Choosing moments to bound the energy of a 12-site piece of the triangular lattice in the Hubbard model

The sites, with one orbital each, lie on a triangular grid:

 1   2   3   4   5
   6   7       8
     9  10
      11  12

The 19 nearest-neighbour bonds are 1–2–3–4–5, 6–7, 9–10–11–12, 1–6, 2–6, 2–7, 3–7, 4–8, 5–8, 6–9, 7–9, 7–10, 9–11 and 10–12. The Hamiltonian is H = −t Σ hᵢⱼ + Σ εᵢnᵢ + U Σ nᵢ↑nᵢ↓, where hᵢⱼ = Σσ (c†ᵢσ cⱼσ + h.c.) hops along a bond. Here t = 1 and U = 8, so energies are in units of t. The site energy εᵢ is −3 on site 1, and 0 elsewhere.

E₀ is the lowest energy of this finite lattice model with 10 electrons. Which of 11 families of constraints raise a lower bound on it most?

Bounds are rounded outwards (lower ones down, upper ones up), and in the table of candidates, shares between 1.5% and 2% are rounded down. Unless stated otherwise, gaps and percentages come from the printed numbers.

The one-electron levels are −4.159, −3.003, −2.239, −1.612, −0.529, 0.416, 0.609, 1 (twice), 1.592, 1.863 and 2.061, so 10 free electrons close a shell below a gap of 0.945, at a total of −23.08. With the interaction, the best determinant found, which breaks spin symmetry with |n↑ − n↓| up to 0.97, gives E₀ ≤ −10.076, and a Lanczos vector of spin 0 over 627,264 determinants gives E₀ ≤ −12.504. Their difference, 2.428, serves as the correlation energy.

A ground state makes the matrix ⟨A†B⟩ positive semidefinite for A, B in any list of operators, and has ⟨A†(Σnᵢ − 10)⟩ = 0, so the least ⟨H⟩ under these conditions is a lower bound. The first list has 1, cᵢσ, nᵢ, nᵢ↑nᵢ↓, cᵢ↑cᵢ↓, the spins Sᵢ and their adjoints. Averaging over spin rotations and the symmetry (5↔8) leaves 413 unknown moments, and the bound is −21.395. No state has the optimal moments found. They make site 3 empty, single and double with probabilities p₀ = 0.000, p₁ = 1.000 and p₂ = 0.000, for which Cauchy–Schwarz limits √(⟨h₂₃⟩² + ⟨h₃₄⟩² + ⟨h₃₇⟩²) to √(8p₁)(√p₀ + √p₂) = 0.00, yet they have √(1.038² + 0.895² + 1.081²) = 1.75.

At site 3 the equations of motion are
  [c₃↑, H] = −c₂↑ − c₄↑ − c₇↑ + 8n₃↓c₃↑,
  [n₃↓c₃↑, H] = 8n₃↓c₃↑ − (n₃↓c₂↑ − S⁻₃c₂↓ + c†₂↓c₃↑c₃↓) − (n₃↓c₄↑ − S⁻₃c₄↓ + c†₄↓c₃↑c₃↓) − (n₃↓c₇↑ − S⁻₃c₇↓ + c†₇↓c₃↑c₃↓).
They suggest some of these 11 candidates, each taken together with adjoints, spin-rotated images and i ↔ j:
- Hubbard operators: nᵢ↓cᵢ↑ on the 12 sites
- hops: Σσ c†ᵢσ cⱼσ on the 19 bonds
- spin-flip hops: c†ᵢ↑cⱼ↓ on the 19 bonds
- spin-dressed electrons: Sᶻᵢcⱼ↑ + S⁻ᵢcⱼ↓ on the 19 bonds
- charge-dressed electrons: nᵢcⱼ↑ on the 19 bonds
- electron triples: cᵢ↑cᵢ↓cⱼ↑ on the 19 bonds
- spin twists: Sᵢ×Sⱼ on the 19 bonds
- distant spin dressings: Sᶻᵢcₖ↑ + S⁻ᵢcₖ↓ on the 17 pairs i, k two bonds apart
- distant pair dressings: c†ₖ↓cᵢ↑cᵢ↓ on the 17 pairs i, k two bonds apart
- two-site density matrices: ρ ⪰ 0 on the 19 bonds
- three-site density matrices: ρ ⪰ 0 on the 31 connected triples

Each round tries every candidate left. The table gives the share of the remaining gap that it closes, and the best is kept. A row ends when its family is kept, and too large means over 3500 moments. Nothing tried in round 4 reaches 2%, so we stop there. Figures for sets whose bounds aren't printed use unrounded values.

candidate | round 1 | round 2 | round 3 | round 4
Hubbard operators | 78%
hops | 38% | 1% | 1.5% | too large
spin-flip hops | 1% | 0% | 2% | too large
spin-dressed electrons | 0% | 57%
charge-dressed electrons | 31% | 17% | too large | too large
electron triples | 0% | 0% | <0.1% | too large
spin twists | 0% | 0% | 1% | 0%
distant spin dressings | 0% | 31% | too large | too large
distant pair dressings | 3% | 6% | 3% | too large
two-site density matrices | 40% | 12% | 1.7% | 0%
three-site density matrices | 67% | 34% | 20%

round | added | moments | largest block | seconds for the kept set | E₀ ≥ | gap/correlation energy
1 | Hubbard operators | 580 | 22 | 0.2 | −14.474 | 81%
2 | spin-dressed electrons | 1710 | 57 | 2.2 | −13.350 | 35%
3 | three-site density matrices | 3368 | 57 | 17 | −13.183 | 28%

The spin-dressed electrons work together with the Hubbard operators: they raise the bound by under 0.001 in round 1, but by 1.124 in round 2. Once the Hubbard operators are in, the gain from three-site density matrices falls from 5.920 to 0.674. Leaving one family out of the final set multiplies its gap by 2.6 (Hubbard operators), 1.91 (spin-dressed electrons) and 1.25 (three-site density matrices).

Here are some uncertified moments of the optima found, beside the symmetry-averaged trial state's. Spin correlations are left out where the energy needn't fix them yet.

moment | round 1 | round 2 | round 3 | trial state
⟨n₁⟩ | 1.037 | 1.039 | 1.044 | 1.044
⟨n₂⟩ | 0.803 | 0.803 | 0.817 | 0.800
⟨n₃⟩ | 0.805 | 0.856 | 0.863 | 0.873
⟨n₄⟩ | 0.794 | 0.789 | 0.773 | 0.763
⟨n₅⟩ | 0.893 | 0.822 | 0.809 | 0.816
⟨n₁↑n₁↓⟩ | 0.062 | 0.074 | 0.077 | 0.080
⟨n₂↑n₂↓⟩ | 0.031 | 0.031 | 0.033 | 0.036
⟨n₃↑n₃↓⟩ | 0.016 | 0.035 | 0.038 | 0.046
⟨n₄↑n₄↓⟩ | 0.032 | 0.031 | 0.031 | 0.032
⟨n₅↑n₅↓⟩ | 0.032 | 0.025 | 0.026 | 0.026
⟨h₁₂⟩ | 0.723 | 0.687 | 0.691 | 0.575
⟨h₁₆⟩ | 0.738 | 0.741 | 0.735 | 0.822
⟨h₂₃⟩ | 0.768 | 0.769 | 0.758 | 0.831
⟨h₂₆⟩ | 0.704 | 0.592 | 0.569 | 0.515
⟨h₂₇⟩ | 0.672 | 0.632 | 0.609 | 0.559
⟨S₁·S₂⟩ | – | −0.266 | −0.261 | −0.161
⟨S₁·S₆⟩ | – | −0.313 | −0.300 | −0.377
⟨S₂·S₃⟩ | – | −0.223 | −0.212 | −0.274
⟨S₂·S₆⟩ | – | −0.085 | −0.076 | −0.036

The mean occupations per one-electron orbital, each rounded on its own, are:

level | round 1 | round 2 | round 3 | trial state
−4.159 | 1.748 | 1.651 | 1.655 | 1.642
−3.003 | 1.632 | 1.585 | 1.582 | 1.567
−2.239 | 1.743 | 1.678 | 1.673 | 1.663
−1.612 | 1.457 | 1.490 | 1.488 | 1.466
−0.529 | 1.177 | 1.417 | 1.439 | 1.399
0.416 | 0.656 | 0.715 | 0.677 | 0.557
0.609 | 0.596 | 0.481 | 0.489 | 0.516
1.000 | 0.472 | 0.291 | 0.286 | 0.289
1.592 | 0.040 | 0.167 | 0.181 | 0.217
1.863 | 0.004 | 0.113 | 0.116 | 0.195
2.061 | 0.003 | 0.121 | 0.127 | 0.198

With the multipliers checked in interval arithmetic, the families kept give −13.183 ≤ E₀ ≤ −12.504. For other values of U, here is the bracket with the first list and Hubbard operators, and the share of it that one more family closes. Families that would need 1800 moments or more in the original model are left out.

U | −8 | −2 | 1 | 2 | 4 | 16
E₀ ≤ | −51.363 | −28.488 | −20.831 | −18.856 | −15.702 | −10.567
E₀ ≥ | −52.508 | −28.837 | −20.935 | −19.197 | −16.730 | −12.716
hops | 0% | 0% | 0% | 0% | 0.2% | 0.1%
spin-flip hops | 0% | 0% | 0% | 0% | 0% | 0%
spin-dressed electrons | 12% | 34% | 63% | 65% | 63% | 57%
charge-dressed electrons | 33% | 34% | 36% | 31% | 24% | 18%
electron triples | 0% | 0% | 0% | 0% | 0% | 0%
spin twists | 0% | 0% | 0% | 0% | 0% | 0%
distant spin dressings | 6% | 26% | 38% | 34% | 31% | 35%
distant pair dressings | 9% | 18% | 18% | 14% | 9% | 5%
two-site density matrices | 2% | 0.3% | 0.5% | 1% | 4% | 19%